Bounding H² instead of H: six Pauli strings on two qubits

Each site has a spin ½ with Pauli matrices X, Y, Z, and a string is a product of these. Enclose the lowest eigenvalue E₀ of
  (a) H = 4Z₁ + 4Z₂ − 3Z₁X₂ − 3Z₁Z₂ − 2Y₁Z₂ + 2X₁Y₂
  (b) H = Z₁ − Z₂ − Z₁X₂ + 2Z₁Z₂ − Y₁Z₂ − X₁Y₂

Bounds are rounded outwards (lower ones down, upper ones up). Percentages come from the rounded numbers as printed.

(a) A sum Σ aP of mutually anticommuting strings squares to Σ a², so it is at least −√(Σ a²). Splitting the terms into such groups,
  4Z₁ + 2X₁Y₂ ≥ −√(16 + 4) = −2√5
  −3Z₁X₂ + 4Z₂ ≥ −√(9 + 16) = −5
  −3Z₁Z₂ − 2Y₁Z₂ ≥ −√(9 + 4) = −√13
and E₀ ≥ −5 − 2√5 − √13 ≥ −13.0777.

In H², only commuting pairs leave cross terms:
  2(4Z₁)(4Z₂) = 32Z₁Z₂
  2(4Z₁)(−3Z₁X₂) = −24X₂
  2(4Z₁)(−3Z₁Z₂) = −24Z₂
  2(4Z₂)(−3Z₁Z₂) = −24Z₁
  2(4Z₂)(−2Y₁Z₂) = −16Y₁
  2(−3Z₁X₂)(−2Y₁Z₂) = −12X₁Y₂
  2(−3Z₁X₂)(2X₁Y₂) = 12Y₁Z₂
  2(−3Z₁Z₂)(2X₁Y₂) = −12Y₁X₂
  2(−2Y₁Z₂)(2X₁Y₂) = 8Z₁X₂
So H² = 58 + 32Z₁Z₂ − 24X₂ − 24Z₂ − 24Z₁ − 16Y₁ − 12X₁Y₂ + 12Y₁Z₂ − 12Y₁X₂ + 8Z₁X₂.

Grouping again,
  −24Z₁ − 16Y₁ − 12X₁Y₂ ≤ √(576 + 256 + 144) = 4√61
  −24X₂ + 32Z₁Z₂ + 12Y₁Z₂ ≤ √(576 + 1024 + 144) = 4√109
  8Z₁X₂ − 12Y₁X₂ − 24Z₂ ≤ √(64 + 144 + 576) = 28
Thus H² ≤ 86 + 4√61 + 4√109 and E₀ ≥ −12.6097.

For an upper bound, take the state (unnormalized, with Z = 1 on ↑):
  i|↑↑⟩ + i|↑↓⟩ − |↓↑⟩ + 5|↓↓⟩ on sites 1 and 2, with ⟨Z₁⟩ = ⟨Z₂⟩ = −6/7, ⟨X₁Y₂⟩ = −3/7, ⟨Y₁Z₂⟩ = ⟨Z₁X₂⟩ = 3/7, ⟨Z₁Z₂⟩ = 6/7
This gives ⟨H⟩ = 4·(−6/7) + 4·(−6/7) − 3·(3/7) − 3·(6/7) − 2·(3/7) + 2·(−3/7) = −87/7 ≤ −12.4285.

Hence −12.6097 ≤ E₀ ≤ −12.4285, a gap of 1.5% of the trial energy's depth below the spectrum's mean (at 0). Numerically (uncertified) E₀ ≈ −12.4662, so the lower bound has 79% of the slack.

(b) Grouping the terms,
  Z₁ − Y₁Z₂ ≥ −√(1 + 1) = −√2
  −Z₁X₂ + 2Z₁Z₂ ≥ −√(1 + 4) = −√5
  −Z₂ − X₁Y₂ ≥ −√(1 + 1) = −√2
and E₀ ≥ −2√2 − √5 ≥ −5.0645.

The cross terms are
  2(Z₁)(−Z₂) = −2Z₁Z₂
  2(Z₁)(−Z₁X₂) = −2X₂
  2(Z₁)(2Z₁Z₂) = 4Z₂
  2(−Z₂)(2Z₁Z₂) = −4Z₁
  2(−Z₂)(−Y₁Z₂) = 2Y₁
  2(−Z₁X₂)(−Y₁Z₂) = −2X₁Y₂
  2(−Z₁X₂)(−X₁Y₂) = −2Y₁Z₂
  2(2Z₁Z₂)(−X₁Y₂) = −4Y₁X₂
  2(−Y₁Z₂)(−X₁Y₂) = −2Z₁X₂
So H² = 9 − 2Z₁Z₂ − 2X₂ + 4Z₂ − 4Z₁ + 2Y₁ − 2X₁Y₂ − 2Y₁Z₂ − 4Y₁X₂ − 2Z₁X₂. Shifting H cancels X₁Y₂, Y₁Z₂ and Z₁X₂: (H − 1)² = 10 − 6Z₁Z₂ − 2X₂ + 6Z₂ − 6Z₁ + 2Y₁ − 4Y₁X₂.

Grouping again,
  −6Z₁ + 2Y₁ ≤ √(36 + 4) = 2√10
  −2X₂ − 6Z₁Z₂ ≤ √(4 + 36) = 2√10
  −4Y₁X₂ + 6Z₂ ≤ √(16 + 36) = 2√13
Thus (H − 1)² ≤ 10 + 4√10 + 2√13 and E₀ ≥ −4.4645.

For an upper bound, take the state:
  −i|↑↑⟩ + i|↑↓⟩ + 7|↓↑⟩ − |↓↓⟩ on sites 1 and 2, with ⟨Z₁⟩ = ⟨Z₁Z₂⟩ = −12/13, ⟨Z₂⟩ = 12/13, ⟨X₁Y₂⟩ = ⟨Y₁Z₂⟩ = ⟨Z₁X₂⟩ = 3/13
This gives ⟨H⟩ = −12/13 − 12/13 − 3/13 + 2·(−12/13) − 3/13 − 3/13 = −57/13 ≤ −4.3846.

Hence −4.4645 ≤ E₀ ≤ −4.3846, a gap of 1.8% of the trial energy's depth below the spectrum's mean (at 0). Numerically E₀ ≈ −4.3993, so the lower bound has 82% of the slack.